A two-dimensional donor in a disc with a magnetic field and a flux line: hypervirial bounds

In effective atomic units, H = ½(−i∇ + A)² − 1/r acts in the 2D continuum region r < 1, with ψ = 0 at r = 1. The vector potential A_φ = 2r + (1/3)/r describes a uniform field B = 4 and a line of 1/3 flux quanta at the centre. States go as e^(imφ). The wave function is regular at r = 0. Use moments of the density to locate E, the lowest level with m = 0, and its force on the wall at r = R = 1, meaning −∂E/∂R at fixed potential. Levels are counted within that sector.

Bounds, including intermediate ones, are rounded outwards (lower ones down, upper ones up), and the e at which the search starts is rounded down. Gaps come from the printed numbers.

Here ½(m/r + A_φ)² = (1/18)/r² + 2/3 + 2r², so the kinetic energy has angular momentum 1/3. With r = x and e = 2E, u = √r × (radial function) obeys −u″ + Qu = eu, where Q = −(5/36)/x² − 2/x + 4/3 + 4x². Let ∫u² dx = 1 and w = u′(1)². For g(0) = 0, the commutator with g∂ + ∂g gives ⟨Dg⟩ = g(1)w, where Dg = ½g‴ + 2(e − Q)g′ − Q′g. So
  g = x: w = 2e + 2⟨1/x⟩ − 8/3 − 16⟨x²⟩
  g = x²: w = 4e⟨x⟩ + (5/18)⟨1/x⟩ + 6 − (16/3)⟨x⟩ − 24⟨x³⟩
  g = x³: w = 6e⟨x²⟩ + 32/9 + 10⟨x⟩ − 8⟨x²⟩ − 32⟨x⁴⟩
  g = x⁴: w = 8e⟨x³⟩ + (77/6)⟨x⟩ + 14⟨x²⟩ − (32/3)⟨x³⟩ − 40⟨x⁵⟩
  g = x⁵: w = 10e⟨x⁴⟩ + (280/9)⟨x²⟩ + 18⟨x³⟩ − (40/3)⟨x⁴⟩ − 48⟨x⁶⟩
  g = x⁶: w = 12e⟨x⁵⟩ + (1105/18)⟨x³⟩ + 22⟨x⁴⟩ − 16⟨x⁵⟩ − 56⟨x⁷⟩
  g = x⁷: w = 14e⟨x⁶⟩ + (320/3)⟨x⁴⟩ + 26⟨x⁵⟩ − (56/3)⟨x⁶⟩ − 64⟨x⁸⟩
If Dg > 0 inside and g(1) ≤ 0, the two sides have opposite signs, so no level has that e. Dg is linear in e, so checking two energies excludes all between. The windows below are placed knowing the levels, from local-energy bounds.

The terms 2/3 + 2r² are at least 2/3. Removing the wall at r = 1 lowers every level, to the Coulomb level n = 1/3 + 1/2 = 5/6, so E ≥ −1²/(2·(5/6)²) + 2/3 ≥ −0.05334. The search therefore starts at e = −1.

g = x − 5x² + 6x³ − 4x⁵ + 2x⁶ has g(1) = 0 and
  x·Dg = e(2x − 20x² + 36x³ − 40x⁵ + 24x⁶) + 11/18 − (34/3)x + (260/3)x² − (1696/9)x³ + (1537/9)x⁴ − (284/3)x⁵ − 32x⁶ + 192x⁷ − 112x⁸.
At e = −1 that is 11/18 − (40/3)x + (320/3)x² − (2020/9)x³ + (1537/9)x⁴ − (164/3)x⁵ − 56x⁶ + 192x⁷ − 112x⁸, which stays above 0.11 on 0 < x < 1, coming closest near x = 0.08.
At e = 3 that is 11/18 − (16/3)x + (80/3)x² − (724/9)x³ + (1537/9)x⁴ − (644/3)x⁵ + 40x⁶ + 192x⁷ − 112x⁸, which stays above 0.16 on 0 < x < 1, coming closest near x = 0.27.
This excludes −1 ≤ e ≤ 3.

g = 17x − 89x² + 70x³ + 139x⁴ − 266x⁵ + 165x⁶ − 36x⁷ has g(1) = 0 and
  x·Dg = e(34x − 356x² + 420x³ + 1112x⁴ − 2660x⁵ + 1980x⁶ − 504x⁷) + 167/18 − (2974/9)x + (5917/2)x² − (64454/9)x³ + (11989/2)x⁴ + (3290/3)x⁵ − 9136x⁶ + 13440x⁷ − 9240x⁸ + 2304x⁹.
At e = 3 that is 167/18 − (2056/9)x + (3781/2)x² − (53114/9)x³ + (18661/2)x⁴ − (20650/3)x⁵ − 3196x⁶ + 11928x⁷ − 9240x⁸ + 2304x⁹, which stays above 0.28 on 0 < x < 1, coming closest near x = 0.10.
At e = 4.5 that is 167/18 − (1597/9)x + (2713/2)x² − (47444/9)x³ + (21997/2)x⁴ − (32620/3)x⁵ − 226x⁶ + 11172x⁷ − 9240x⁸ + 2304x⁹, which stays above 0.086 on 0 < x < 1, coming closest near x = 0.18.
This excludes 3 ≤ e ≤ 4.5.

Local-energy bounds show that the lowest level is the only one between e = 4.5 and 19, with the next Δ ≈ 27.2 higher. For each degree of g, linear programs extend chains of excluded windows inwards from those two values until the steps become small, each aimed part of the way to the known level and checked exactly. On what is left, any g with g(1) = 1 puts w between the extremes of Dg.
degree | new windows | e ≥ | e ≤ | gap/Δ | w ≥ | w ≤ | seconds
4 | 0 | 4 | 19 | 0.55 | – | – | 0.05
6 | 0 | 4 | 19 | 0.55 | – | – | 0.06
8 | 7 | 4.8 | 14.5 | 0.36 | 9 | 31 | 0.2
10 | 10 | 4.9 | 13.4 | 0.31 | 10 | 29 | 0.3
12 | 8 | 4.9 | 13.4 | 0.31 | 10 | 29 | 0.3
14 | 3 | 4.9 | 13.4 | 0.31 | 10 | 29 | 0.2
16 | 0 | 4.9 | 13.4 | 0.31 | 10 | 29 | 0.2
The best of these give 2.4 ≤ E ≤ 6.7, and the force w/(2R³) = w/2 lies between 5.0 and 14.5.

The eigenfunction has e ≈ 4.93, ⟨1/x⟩ ≈ 3.163, ⟨x⟩ ≈ 0.4268 and ⟨x²⟩ ≈ 0.2169 (uncertified), so the first relation reads w ≈ 9.86 + 6.33 − 2.67 − 3.47 ≈ 10.1.